Weighted cluster bounds for the t–Jz model on the triangular tube at n = 5/6

Spin-½ electrons move on an infinite one-dimensional lattice with sites A, B and C in each cell, and the operators c are projected so that no site is doubly occupied. Each cell's bonds, with the far end's cell offset in brackets, are of two types:
  α (legs): A–A(1), B–B(1), C–C(1)
  β (rungs): A–B, A–C, B–C
Each site has four bonds.

  H = Σ_bonds [−t T_ij + Jz(Sᶻ_i Sᶻ_j − (1/4) n_i n_j)],

with T_ij = Σ_σ (c†_iσ c_jσ + h.c.), n_i = n_i↑ + n_i↓ and S_i the spin at i. Here t = −1 and Jz = 0.4. There are n = 5/6 electrons per site, or 5/2 per cell, with any magnetization, and e is the ground-state energy per site. How well do clusters of 2 to 10 sites bound e from below?

Bounds are rounded outwards (lower ones down, upper ones up), and a tiny safety margin can shift even round values. Unless stated otherwise, gaps and percentages come from the printed numbers.

Single bonds. Sharing each site's terms equally among its bonds writes H − μ Σ n_i, with μ = 3.2, as a sum of two-site operators h.
  α, 3 per cell: h = T_12 + 0.4 Sᶻ_1 Sᶻ_2 − 0.1 n_1 n_2 − 0.8(n_1 + n_2). With N = 0 to 2 electrons the lowest levels are 0, −1.8 and −1.8.
  β, 3 per cell: the same h as α.
A cell has ⟨Σ n_i⟩ = 2.5, so e ≥ [3 × (−1.8) + 3 × (−1.8) + 3.2 × 2.5]/3 ≥ −0.9334.

Upper bounds come from trial states. Uncorrelated sites, filled at random, have energy −5/36. A Fermi sea with one fixed spin direction on each site (a net spin of 0.42 per site) gives e ≤ −0.6805. Matrix-product states of bond dimension 16, 40 and 100 give e ≤ −0.7047, −0.7125 and −0.7150. A gap is the distance from a lower bound to −0.7150, relative to the energy −5/36 + 0.7150 ≈ 0.5761 gained over the uncorrelated sites.

Anderson's clusters. Averaging a ground state over the lattice's symmetries keeps its energy and gives equivalent terms equal means. All sites are equivalent. So if a cluster operator h has the same total coefficient, for each type of term, as one cell of H − μ Σ n_i, then 3e − 2.5μ = ⟨h⟩, which is at least the lowest level λ of h over all sectors of particle number and Sᶻ. Each bound has its own best μ, and a cluster's means refer to a mixture of the lowest states of h with the right density. The table gives the lower bound on e when each total is shared equally, and when the shares are optimized. Sites are named by position, so B1 is site B of cell 1.
row | sites | shape | bonds | largest sector | equal weights | optimized | gap | seconds
(a) | A0 B0 A1 | path | 1α 1β | 6 | −0.9589 | −0.9334 | 38% | <0.1
(b) | A0 B0 C0 A1 | triangle, one dangling site | 1α 3β | 12 | −0.9487 | −0.8731 | 27% | 0.1
(c) | A0 B0 C0 A1 B1 | triangle, 4-ring | 2α 4β | 30 | −0.8892 | −0.8623 | 26% | 0.2
(d) | A0 A1 B1 C1 A2 | triangle, two dangling sites | 2α 3β | 30 | −0.9418 | −0.8667 | 26% | 0.2
(e) | A0 B0 C0 A1 B1 C1 | two triangles, three 4-rings | 3α 6β | 90 | −0.8395 | −0.8395 | 22% | <0.1
(f) | A0 B0 A1 B1 C1 A2 | triangle, 4-ring, one dangling site | 3α 4β | 90 | −0.9034 | −0.8389 | 22% | 0.7
(g) | A0 B0 C0 A1 B1 C1 A2 | two triangles, three 4-rings, one dangling site | 4α 6β | 210 | −0.8260 | −0.7993 | 15% | 0.8
(h) | A0 B0 A1 B1 C1 A2 B2 | triangle, two 4-rings | 4α 5β | 210 | −0.8496 | −0.7971 | 14% | 0.5
(i) | A0 B0 C0 A1 B1 C1 A2 B2 | two triangles, four 4-rings | 5α 7β | 560 | −0.7979 | −0.7712 | 9.8% | 2
(j) | A0 B0 C0 A1 B1 C1 A2 B2 C2 | three triangles, six 4-rings | 6α 9β | 1680 | −0.7630 | −0.7507 | 6.2% | 3
(k) | A0 B0 C0 A1 B1 C1 A2 B2 C2 A3 | three triangles, six 4-rings, one dangling site | 7α 9β | 4200 | −0.7713 | −0.7482 | 5.8% | 22
With equal weights (f), (h) and (k) each lose to some smaller cluster. Optimized, (j) with 9 sites beats every equal-weight row. At equal size, optimized (f) beats (e) and (h) beats (g) despite having fewer bonds.

Number the sites as listed, from 1. Row (b) has bonds α 14, β 12 13 23. Its optimized weights, at μ = 3.24, round to
  h = 3 T_14 + 3(T_12 + T_13)/2 + 1.2 Sᶻ_1 Sᶻ_4 + 0.8(Sᶻ_1 Sᶻ_2 + Sᶻ_1 Sᶻ_3)/2 + 0.4 Sᶻ_2 Sᶻ_3 − 0.3 n_1 n_4 − 1.55(n_1 n_2 + n_1 n_3)/2 + 1.25 n_2 n_3 − 3.81 n_1 − 3.51(n_2 + n_3)/2 − 2.4 n_4.
With 0, 1, 2, … electrons the lowest levels are about 0.00, −6.77, −9.51, −10.719, −10.720. The proved minimum gives e ≥ [−10.7201 + 3.24 × 2.5]/3 ≥ −0.8734. A separate certificate, not shown, has less rounded coefficients, and its own minimum over all particle numbers gives −0.8731.

Row (c) has bonds α 14 25, β 12 13 23 45. Its optimized weights, at μ = 3.17, round to
  h = 3(T_14 + T_25)/2 + 1.23 T_12 + 1.08(T_13 + T_23)/2 + 0.69 T_45 + 1.2(Sᶻ_1 Sᶻ_4 + Sᶻ_2 Sᶻ_5)/2 + 0.6 Sᶻ_1 Sᶻ_2 + 0.8(Sᶻ_1 Sᶻ_3 + Sᶻ_2 Sᶻ_3)/2 − 0.2 Sᶻ_4 Sᶻ_5 − 0.3(n_1 n_4 + n_2 n_5)/2 − 0.77 n_1 n_2 + 0.42(n_1 n_3 + n_2 n_3)/2 + 0.05 n_4 n_5 − 4.44(n_1 + n_2)/2 − 1.33 n_3 − 3.74(n_4 + n_5)/2.
The levels are about 0.00, −4.57, −7.98, −9.50, −10.512, −10.510. The proved minimum gives e ≥ [−10.5122 + 3.17 × 2.5]/3 = −0.8624. A separate certificate with less rounded coefficients gives −0.8623.

Row (j) has bonds α 14 25 36 47 58 69, β 12 13 23 45 46 56 78 79 89. In its certificate, at μ = 1.82, h is the sum over rows of the coefficient times the average of the operators.
operators | equal share | mean at equal shares (uncertified) | optimized coefficient, rounded
T_ij on β bonds, total 3:
  T_12, T_13, T_23, T_78, T_79, T_89 | 2/3 | −0.27 | 1.12
  T_45, T_46, T_56 | 1/3 | −0.28 | 1.88
Sᶻ_i Sᶻ_j on β bonds, total 1.2:
  Sᶻ_1 Sᶻ_2, Sᶻ_1 Sᶻ_3, Sᶻ_2 Sᶻ_3, Sᶻ_7 Sᶻ_8, Sᶻ_7 Sᶻ_9, Sᶻ_8 Sᶻ_9 | 2/3 | −0.06 | 0.06
  Sᶻ_4 Sᶻ_5, Sᶻ_4 Sᶻ_6, Sᶻ_5 Sᶻ_6 | 1/3 | −0.03 | 1.14
n_i n_j on β bonds, total −0.3:
  n_1 n_2, n_1 n_3, n_2 n_3, n_7 n_8, n_7 n_9, n_8 n_9 | 2/3 | 0.70 | 0.76
  n_4 n_5, n_4 n_6, n_5 n_6 | 1/3 | 0.63 | −1.06
n_i, total −5.46:
  n_1, n_2, n_3, n_7, n_8, n_9 | 2/3 | 0.85 | −3.75
  n_4, n_5, n_6 | 1/3 | 0.81 | −1.71
The terms that leave no choice add 3(T_14 + T_25 + T_36 + T_47 + T_58 + T_69)/6 + 1.2(Sᶻ_1 Sᶻ_4 + Sᶻ_2 Sᶻ_5 + Sᶻ_3 Sᶻ_6 + Sᶻ_4 Sᶻ_7 + Sᶻ_5 Sᶻ_8 + Sᶻ_6 Sᶻ_9)/6 − 0.3(n_1 n_4 + n_2 n_5 + n_3 n_6 + n_4 n_7 + n_5 n_8 + n_6 n_9)/6.
The levels are about 0.00, −1.74, −3.68, −4.74, −5.67, −6.19, −6.66, −6.802, −6.802, −6.46. The proved minimum gives e ≥ [−6.8023 + 1.82 × 2.5]/3 ≥ −0.7508. A separate certificate with less rounded coefficients gives −0.7507. Equal weights let ⟨n_1 n_2⟩ exceed ⟨n_4 n_5⟩ by 0.07, and the optimum brings both to about 0.67.

Reweighting (j) gains 0.0123, or 26% of its gap at equal weights. By the unrounded bounds of separate runs, reweighting only Sᶻ_i Sᶻ_j gives 45% of that gain, only n_i gives 17%, only n_i n_j gives 14% and only T_ij gives under 1%. Reweighting all but Sᶻ_i Sᶻ_j gives 76%, all but n_i gives over 99%, all but n_i n_j gives 98% and all but T_ij gives 66%.

The gap 0.0357 of (j) splits among the terms of H by the difference of their uncertified means:
term | coefficient per site | mean in the bound | in the best trial state | part of the gap
T_ij on α bonds | 1 | −0.2671 | −0.2208 | 0.0463
T_ij on β bonds | 1 | −0.2918 | −0.3089 | −0.0171
Sᶻ_i Sᶻ_j on α bonds | 0.4 | −0.0773 | −0.0563 | 0.0084
n_i n_j on α bonds | −0.1 | 0.6781 | 0.6826 | −0.0005
Sᶻ_i Sᶻ_j on β bonds | 0.4 | −0.0645 | −0.0692 | −0.0019
n_i n_j on β bonds | −0.1 | 0.6723 | 0.6694 | 0.0003
These approximate parts add up to 0.0355.

Result: −0.7482 ≤ e ≤ −0.7150, a gap of 5.8%. The lower bound comes from row (k), by a separate certificate that is not shown. The best mean-field energy found, −0.6805, is too high by 0.0345 to 0.0677.